Bounds from concavity in the Hubbard model on a chain with triangles, pentagons and four sites per cell at n = 1

Spin-½ electrons move on an infinite one-dimensional lattice with sites A, B, C and D in each cell. Each cell's bonds, with the far end's cell offset in brackets, are of four types:
  α: A–B
  β: A–D, B–D
  γ: A–B(1)
  δ: A–C(1), C–B(1)
Coordination numbers are 4 for A and B, and 2 for C and D.

  H = −Σ_bonds t T_ij + Σ_sites U d_i,

with T_ij = Σ_σ (c†_iσ c_jσ + h.c.), n_i = n_i↑ + n_i↓ and d_i = n_i↑ n_i↓. Here t = 1 and U = 3. There is n = 1 electron per site, and e is the ground-state energy per site. What do energy bounds at other values of U prove about w = ⟨∂H/∂U⟩ per site, in any ground state at U = 3?

Bounds on e and w are rounded outwards (lower ones down, upper ones up). Gaps come from the printed numbers.

Here w = 0.5⟨d_i on A and B⟩ + 0.25⟨d_i on C⟩ + 0.25⟨d_i on D⟩, averaged over equivalent terms. The ground state at U = 3 is a trial state at any other U, so e(U) ≤ e(3) + (U − 3)w. A lower bound at a larger U therefore limits w from below, and one at a smaller U from above.

Lower bounds come from Anderson's argument. In a symmetry-averaged state equivalent terms have equal means, so one cell of H − μ Σ n_i has the same mean as any cluster operator h with the same total coefficient for each type of term. That mean is at least the lowest level of h over all particle numbers, or the sum of these if several clusters share h. The equivalent sites are A ~ B. The coefficients are optimized on the sites A0 B0 D0 B1 (I) and A0 B0 D0 C1 (II), and then on A0 B0 C0 D0 A1 B1 C1 D1, there with T_ij and S_i·S_j allowed on further pairs (S_i the spin at i), in 10 s a point. Sites are named by position, so B1 is site B of cell 1. Upper bounds are from matrix-product states of bond dimension up to 56. The gap between the two is given relative to the energy that the upper bound gains over uncorrelated sites, filled at random so as to minimize just the on-site terms. These have energy 0.

At U = 3, with sites numbered from 1 as listed, the coefficients on four sites, at μ = 1.18, round to
  h on I = −0.34 T_12 − 0.63 T_13 − 0.09 T_23 − T_14 + 2.21 d_1 + 0.64 d_4 + 1.24 d_3 − 0.89 n_1 − 0.04 n_2 − 0.01 n_4 − 0.44 n_3.
  h on II = −0.66 T_12 − 1.12 T_13 − 0.16 T_23 − 2 T_14 + 3.16 d_1 − 0.01 d_2 + 3 d_4 + 1.76 d_3 − 1.38 n_1 − 0.04 n_2 − 1.18 n_4 − 0.74 n_3.
With 0, 1, 2, … electrons the lowest levels are about 0.00, −1.81, −3.00, −3.140, −3.144, −3.143, −2.53, −0.92, 1.33 on I; 0.00, −3.61, −6.23, −6.731, −6.726, −6.717, −5.85, −2.83, 1.23 on II. The proved minima give e ≥ [−3.1437 − 6.7306 + 1.18 × 4]/4 ≥ −1.289. A separate certificate, not shown, has less rounded coefficients, and its own minima over all particle numbers give −1.287.

At U = 6, the coefficients on four sites, at μ = 2.57, round to
  h on I = −0.35 T_12 − 0.61 T_13 − 0.11 T_23 − T_14 + 4.4 d_1 − 0.01 d_2 + 1.48 d_4 + 2.25 d_3 − 1.94 n_1 − 0.02 n_2 − 0.44 n_4 − 0.92 n_3.
  h on II = −0.65 T_12 − 1.06 T_13 − 0.22 T_23 − 2 T_14 + 6.15 d_1 − 0.02 d_2 + 6 d_4 + 3.75 d_3 − 2.71 n_1 − 0.03 n_2 − 2.57 n_4 − 1.65 n_3.
The levels are about 0.00, −2.66, −4.10, −4.579, −4.578, −4.577, −3.57, −1.68, 1.48 on I; 0.00, −4.89, −8.12, −9.377, −9.380, −9.376, −7.55, −3.67, 1.96 on II. The proved minima give e ≥ [−4.5787 − 9.3805 + 2.57 × 4]/4 ≥ −0.920. A separate certificate with less rounded coefficients gives −0.919.

The table's other lower bounds, including all those on 8 sites, come from separate certificates that are not shown. Unless stated otherwise, what follows uses the better lower bound in each row.
U | lower bound, 4 sites | lower bound, 8 sites | upper bound | gap
0 | −1.868 | −1.582 | – | –
0.75 | −1.699 | −1.397 | – | –
1.5 | −1.547 | −1.235 | −1.123 | 10%
2.25 | −1.409 | −1.093 | – | –
3 | −1.287 | −0.970 | −0.850 | 14%
4.5 | −1.081 | −0.771 | – | –
6 | −0.919 | −0.624 | −0.514 | 21%
9 | −0.691 | −0.439 | – | –
12 | −0.546 | −0.334 | – | –

The chords from U = 3 are:
  to 0: w ≤ (−0.850 + 1.582)/3 ≤ 0.244
  to 0.75: w ≤ (−0.850 + 1.397)/2.25 ≤ 0.244
  to 1.5: w ≤ (−0.850 + 1.235)/1.5 ≤ 0.257
  to 2.25: w ≤ (−0.850 + 1.093)/0.75 ≤ 0.324
  to 4.5: w ≥ (−0.771 + 0.850)/1.5 ≥ 0.052
  to 6: w ≥ (−0.624 + 0.850)/3 ≥ 0.075
  to 9: w ≥ (−0.439 + 0.850)/6 ≥ 0.068
  to 12: w ≥ (−0.334 + 0.850)/9 ≥ 0.057
So 0.075 ≤ w ≤ 0.244, from U = 6 and 0.75. The trial state has 0.157 (uncertified). With four sites the range is 0.033 to 0.340. The short chord to 4.5 is not the best, and over so small a step the gap 0.12 amounts to 0.080 in w.

At U = 1.5 the best chords go to 4.5 and 0: w ≥ (−0.771 + 1.123)/3 ≥ 0.117 and w ≤ (−1.123 + 1.582)/1.5 ≤ 0.306, against 0.206 in the trial state.
At U = 6 the best chords go to 12 and 3: w ≥ (−0.334 + 0.514)/6 ≥ 0.030 and w ≤ (−0.514 + 0.970)/3 ≤ 0.152, against 0.074 in the trial state.
These two ranges overlap, so they do not prove that w changes at all. Concavity also fills in the table: e(3.75) is at least the average of −0.970 and −0.771, so at least −0.871, and at most −0.850 + 0.75 × (0.244) ≤ −0.667.